Sturmian bounds for H₉⁸⁺ as a piece of the square lattice

Nuclei 1–9, each of charge 1, are fixed in the xy plane at (0,0), (0,1), (1,0), (1,1), (1,2), (2,1), (2,2), (2,3) and (3,2), in units of 0.8. An electron in ℝ³, at distances r₁, …, r₉ from them, has H = −½Δ − 1/r₁ − … − 1/r₉ in atomic units. We enclose its ground energy E.

Bounds are rounded outwards (lower ones down, upper ones up), and the ratios Mv/v up for E's lower bound and down for its upper one. Gaps and percentages of −E come from the printed bounds.

The point group C₂v makes the sites within {2,3}, {5,6} and {8,9} equivalent. The table gives the distances Rᵢⱼ, the potential of the other charges Zⱼ, and ⟨H⟩ (rounded up) in each nucleus's own 1s orbital. Distances, overlaps and matrices are shown rounded, but used unrounded.
site | to 1 | to 2,3 | to 4 | to 5,6 | to 7 | to 8,9 | Σ Zⱼ/Rᵢⱼ | 1s energy
1 | – | 0.8 (×2) | 1.13 | 1.79 (×2) | 2.26 | 2.88 (×2) | 5.64 | −4.92
2 | 0.8 | 1.13 | 0.8 | 1.13, 1.6 | 1.79 | 2.26, 2.53 | 6.29 | −5.35
4 | 1.13 | 0.8 (×2) | – | 0.8 (×2) | 1.13 | 1.79 (×2) | 7.89 | −6.08
5 | 1.79 | 1.13, 1.6 | 0.8 | 1.13 | 0.8 | 1.13, 1.6 | 6.96 | −5.78
7 | 2.26 | 1.79 (×2) | 1.13 | 0.8 (×2) | – | 0.8 (×2) | 7.44 | −5.82
8 | 2.88 | 2.26, 2.53 | 1.79 | 1.13, 1.6 | 0.8 | 1.13 | 5.39 | −4.90
Site 4 gives E ≤ −6.08, and merging all 9 units of charge gives E ≥ −40.5.

In the inner product of −½Δ + k²/2, k/rᵢ = Σₙ Pᵢₙ/n, where Pᵢₙ projects on the n² Sturmians of shell n about site i (hydrogen orbitals, all with exponent k). So H ≥ −k²/2 exactly when K = Σ ZᵢPᵢₙ/n is at most k (Birman–Schwinger). Past shell N, replacing 1/n by 1/(N+1) raises K and gives a lower bound on E, while replacing it by 0 gives an upper bound. As Σₙ Pᵢₙ = 1, either leaves a finite matrix.

For N = 1, K ≤ 4.5 + ½Σ ZᵢPᵢ₁, and that sum's nonzero eigenvalues are those of Mᵢⱼ = S(Rᵢⱼ)Zⱼ, with the overlap S(R) = (1+kR)e^(−kR). For a positive v, the top one lies between the least and greatest (Mv)ᵢ/vᵢ (Collatz–Wielandt). At k = 5.2, S(0.8) = 0.081, S(1.13) = 0.019, S(1.6) = 0.0023, S(1.79) = 0.00094 and the rest are under 0.0005. Here are M, with its columns summed over equivalent sites, and a v:
M | 1 | 2,3 | 4 | 5,6 | 7 | 8,9 | v | Mv/v
1 | 1 | 0.161 | 0.019 | 0.002 | <0.001 | <0.001 | 1 | 1.183
2 | 0.081 | 1.019 | 0.081 | 0.021 | 0.001 | <0.001 | 1 | 1.203
4 | 0.019 | 0.161 | 1 | 0.161 | 0.019 | 0.002 | 1 | 1.363
5 | 0.001 | 0.021 | 0.081 | 1.019 | 0.081 | 0.021 | 1 | 1.225
7 | <0.001 | 0.002 | 0.019 | 0.161 | 1 | 0.161 | 1 | 1.344
8 | <0.001 | <0.001 | 0.001 | 0.021 | 0.081 | 1.019 | 1 | 1.123
So K ≤ 4.5 + 1.363/2 ≤ 5.2, and E ≥ −13.52.
For the upper bound, K ≥ Σ ZᵢPᵢ₁. At k = 2.5, S(0.8) = 0.406, S(1.13) = 0.226, S(1.6) = 0.092, S(1.79) = 0.063, S(2.26) = 0.023, S(2.53) = 0.013 and S(2.88) = 0.0061. Here are M, with its columns summed over equivalent sites, and a v:
M | 1 | 2,3 | 4 | 5,6 | 7 | 8,9 | v | Mv/v
1 | 1 | 0.812 | 0.226 | 0.125 | 0.023 | 0.012 | 3 | 2.794
2 | 0.406 | 1.226 | 0.406 | 0.318 | 0.063 | 0.036 | 4 | 2.642
4 | 0.226 | 0.812 | 1 | 0.812 | 0.226 | 0.125 | 6 | 2.582
5 | 0.063 | 0.318 | 0.406 | 1.226 | 0.406 | 0.318 | 5 | 2.602
7 | 0.023 | 0.125 | 0.226 | 0.812 | 1 | 0.812 | 5 | 2.684
8 | 0.006 | 0.036 | 0.063 | 0.318 | 0.406 | 1.226 | 3 | 2.612
So K reaches 2.582 ≥ 2.5, and E ≤ −3.125.

More shells, with k tuned, give these bounds in interval arithmetic. Only functions invariant under C₂v are needed, as the ground state is positive.
N | functions | tail 9/(N+1) | lower | upper | gap/(−E) | time
1 | 6 | 9/2 | −13.2 | −3.2 | 129% | 40 ms
2 | 21 | 3 | −8.88 | −5.22 | 47% | 30 ms
3 | 51 | 9/4 | −8.07 | −6.58 | 19% | 30 ms
4 | 99 | 9/5 | −7.87 | −7.32 | 7.1% | 30 ms
6 | 270 | 9/7 | −7.799 | −7.728 | 0.91% | 70 ms
8 | 570 | 1 | −7.789 | −7.769 | 0.26% | 0.3 s
12 | 1701 | 9/13 | −7.7848 | −7.7793 | 0.071% | 2.5 s
From N = 8 to 12 the gap falls like N^−3.2. The upper bound passes site 4's −6.08 by N = 3. An uncertified Ritz calculation in 423 Gaussians gives −7.7826.

A cut only misprices the weight beyond it. Here, uncertified, are the N = 12 trial state's weights ⟨Pᵢₙ⟩ in percent, the Gaussians' ⟨1/rᵢ⟩ = −∂E/∂Zᵢ, and the same derivative of the N = 2 lower bound.
site | n=1 | 2 | 3 | 4 | 5 | 6 | n>6 | ⟨1/rᵢ⟩ | at N=2
1 | 3.0 | 12.2 | 25.0 | 27.6 | 18.7 | 8.3 | 5.2 | 0.732 | 1.23
2 | 8.6 | 24.6 | 33.3 | 21.7 | 7.8 | 2.2 | 1.8 | 0.963 | 1.37
4 | 39.4 | 38.9 | 16.8 | 3.5 | 0.8 | 0.2 | 0.4 | 1.60 | 1.95
5 | 22.4 | 40.6 | 28.4 | 6.8 | 1.0 | 0.3 | 0.5 | 1.32 | 1.58
7 | 21.9 | 33.3 | 27.1 | 12.2 | 3.5 | 1.1 | 0.9 | 1.26 | 1.63
8 | 2.6 | 12.0 | 26.3 | 28.8 | 18.0 | 7.4 | 4.9 | 0.731 | 1.16
So ⟨−½Δ⟩ ≈ −7.783 + 0.732 + 2×0.963 + 1.60 + 2×1.32 + 1.26 + 2×0.731 ≈ 1.8. Cutting only some sites from 8 shells to 2 drops the lower bound from −7.789 to −8.233 for {8,9} (5.7% of −E), −8.023 for {2,3} (3.0%), −7.992 for {1} (2.6%), −7.843 for {7} (0.69%), −7.841 for {5,6} (0.67%) and −7.805 for {4} (0.21%).

Changing the charge of {1}, at N = 8:
charge | E
0.25 | [−7.279, −7.262]
0.5 | [−7.442, −7.424]
0.75 | [−7.611, −7.592]
1 | [−7.789, −7.769]
1.25 | [−7.979, −7.956]
1.5 | [−8.186, −8.159]
E is concave in it, with slope −⟨1/r₁⟩. So the chords from 1 to 0.5 and 1.5 prove 0.65 ≤ ⟨1/r₁⟩ ≤ 0.834.